Certifying the spin gap of a C₈H₈ non-Kekulé diradical with one square in the Pariser–Parr–Pople model

The molecule is C₈H₈, with the SMILES [CH2]C1=CC([CH2])=C1C=C. Its eight carbons, numbered in that order, have one π orbital each, and the eight bonds are 1–2–3–4–5, 6–7–8, 2–6 and 4–6. The Hamiltonian is H = −t Σ hᵢⱼ + U Σ nᵢ↑nᵢ↓ + Σ Vᵢⱼ(nᵢ − 1)(nⱼ − 1), where hᵢⱼ = Σσ (c†ᵢσ cⱼσ + h.c.) hops along a bond. Here t = 2.4 eV and U = 11.26 eV. The geometry is idealized as flat, with bonds of 1.4 Å, regular rings, radial bonds from the rings and 120° angles in the chains; 2–6–7–8 is trans. The last sum has each pair of atoms once. At r Å apart, Vᵢⱼ is Ohno's form U/√(1 + (Ur/14.4)²) rounded to 0.01 eV, which at the shortest distances gives 7.59 eV at 1.40 Å, 6.11 eV at 1.98 Å and 5.25 eV at 2.425 Å.

For eight π electrons in this finite lattice model, E(S) is the lowest energy with total spin S. Which spin lies lowest, and by how much?

Bounds are rounded outwards (lower ones down, upper ones up). Gaps and percentages come from the rounded numbers.

The Hückel levels are ±5.660, ±2.878, ±2.400 and 0 (twice) eV, so eight free electrons leave an open shell, with two in the two orbitals at 0 eV. That level is spanned by |1⟩ − |3⟩ + |5⟩ and |3⟩ − |6⟩ + |8⟩. Atoms 1, 3, 5, 6 and 8 form one sublattice, against three in the other, so Ovchinnikov's rule suggests S = 1. The table has the first four of the five possible spins.

S | multiplets | free electrons | E(S) ≤ (numerical eigenvector)
0 | 1,764 | −21.88 | −15.025
1 | 2,352 | −21.88 | −15.577
2 | 720 | −17.08 | −12.104
3 | 63 | −11.32 | −8.083

The trial states suggest Δ = E(0) − E(1) ≈ 0.552 eV, but a positive lower bound on Δ needs a lower bound on E(0) above −15.577 eV. We minimize ⟨H⟩ over moments for which ⟨A†B⟩ is a positive semidefinite matrix, and verify the dual solution in interval arithmetic. The sector enters as ⟨A†Z⟩ = 0 for Z = Σnᵢ − 8 and the total Sᶻ − S and S⁺, which annihilate a multiplet's top state. Moments are averaged over particle–hole conjugation. Rung 0 draws A and B from 1, cᵢσ, nᵢ, nᵢ↑nᵢ↓, cᵢ↑cᵢ↓ and the spins Sᵢ, and each later rung adds a family, all together with adjoints, spin-rotated images and i ↔ j.

rung | added | moments | seconds | E(0) ≥ | E(1) ≥ | Δ ≥ | Δ ≤
0 | – | 135 and 240 | 0.1 | −21.877 | −21.877 | −6.300 | 6.852
1 | nᵢ↓cᵢ↑ on the 8 atoms | 176 and 324 | 0.1 | −18.544 | −17.951 | −2.967 | 2.926
2 | c†c and cc on all 28 pairs (the D, Q and G conditions) | 710 and 1794 | 9.1 | −15.480 | −15.704 | 0.097 | 0.679
3 | Sᶻᵢcⱼ↑ + S⁻ᵢcⱼ↓ on the 8 bonds | 814 and 1991 | 13 | −15.474 | −15.697 | 0.103 | 0.672
4 | nᵢcⱼ↑ on the 8 bonds | 986 and 2344 | 17 | −15.445 | −15.679 | 0.132 | 0.654
5 | c†ⱼ↓cᵢ↑cᵢ↓ on the 8 bonds | 1226 and 2831 | 24 | −15.418 | −15.671 | 0.159 | 0.646
6 | Sᶻᵢcₖ↑ + S⁻ᵢcₖ↓ on the 9 pairs i, k two bonds apart | 1557 and 3606 | 35 | −15.359 | −15.659 | 0.218 | 0.634

Rung 2 is the first to prove Δ > 0, and the last bracket is 75% as wide as the expected gap. For the other spins, rung 1 without the condition on S⁺ gives E(S) ≥ −14.549 eV for all S ≥ 2. So the ground state is a triplet, as the sublattice count suggested, and these bounds put every other spin at least 0.218 eV higher. Here the sectors are small enough for verified Cholesky factorizations of H − E. With the numerical eigenvectors they give −15.0259 ≤ E(0) ≤ −15.0258 eV and −15.5773 ≤ E(1) ≤ −15.5772 eV, so 0.5513 ≤ Δ ≤ 0.5515 eV. The differences of each rung's two lower bounds, −0.593, 0.224, 0.223, 0.234, 0.253 and 0.300 eV from rung 1 on, are only estimates, and rung 1 has the sign opposite to the trial states'.

Fixing Sᶻ = 0 alone could never prove this order, since the triplet has such a component too. At rung 3 the bound with no condition on the spin is −15.878 eV, against −15.474 eV for S = 0.

Some uncertified moments at rung 6, beside the trial states', are:

moment | S = 0, optimum | S = 0, trial | S = 1, optimum | S = 1, trial
⟨Sᶻ₁⟩ | 0.000 | 0.000 | 0.235 | 0.236
⟨Sᶻ₂⟩ | 0.000 | 0.000 | −0.079 | −0.084
⟨Sᶻ₃⟩ | 0.000 | 0.000 | 0.304 | 0.309
⟨Sᶻ₄⟩ | 0.000 | 0.000 | −0.078 | −0.084
⟨Sᶻ₅⟩ | 0.000 | 0.000 | 0.234 | 0.237
⟨Sᶻ₆⟩ | 0.000 | 0.000 | 0.239 | 0.247
⟨Sᶻ₇⟩ | 0.000 | 0.000 | −0.073 | −0.077
⟨Sᶻ₈⟩ | 0.000 | 0.000 | 0.218 | 0.216
⟨h₁₂⟩ | 1.341 | 1.392 | 1.405 | 1.419
⟨h₂₃⟩ | 0.953 | 1.055 | 0.883 | 0.881
⟨h₂₆⟩ | 0.626 | 0.495 | 0.713 | 0.707
⟨h₃₄⟩ | 0.948 | 1.046 | 0.877 | 0.877
⟨h₄₅⟩ | 1.347 | 1.399 | 1.405 | 1.418
⟨h₄₆⟩ | 0.630 | 0.498 | 0.720 | 0.716
⟨h₆₇⟩ | 1.190 | 1.315 | 1.048 | 1.036
⟨h₇₈⟩ | 1.302 | 1.235 | 1.492 | 1.510
electrons per orbital at −2.878 | 1.884 | 1.906 | 1.918 | 1.920
electrons per orbital at −2.400 | 1.866 | 1.883 | 1.889 | 1.892
electrons per orbital at 0.000 | 1.000 | 1.000 | 1.000 | 1.000
electrons per orbital at 2.400 | 0.134 | 0.117 | 0.111 | 0.108

For the plain Hubbard model on the same graph, in units of t, the first rungs give these lower bounds on Δ.

model | E(1) ≤ | E(0) ≤ | difference | rung 1 | rung 2 | rung 3 | rung 4
Hubbard, U = 1t | −7.469 | −7.341 | 0.128 | −0.286 | 0.073 | 0.088 | 0.091
Hubbard, U = 2t | −6.128 | −5.919 | 0.209 | −0.529 | −0.007 | 0.031 | 0.038
Hubbard, U = 4t | −4.263 | −4.006 | 0.257 | −0.812 | −0.252 | −0.123 | −0.095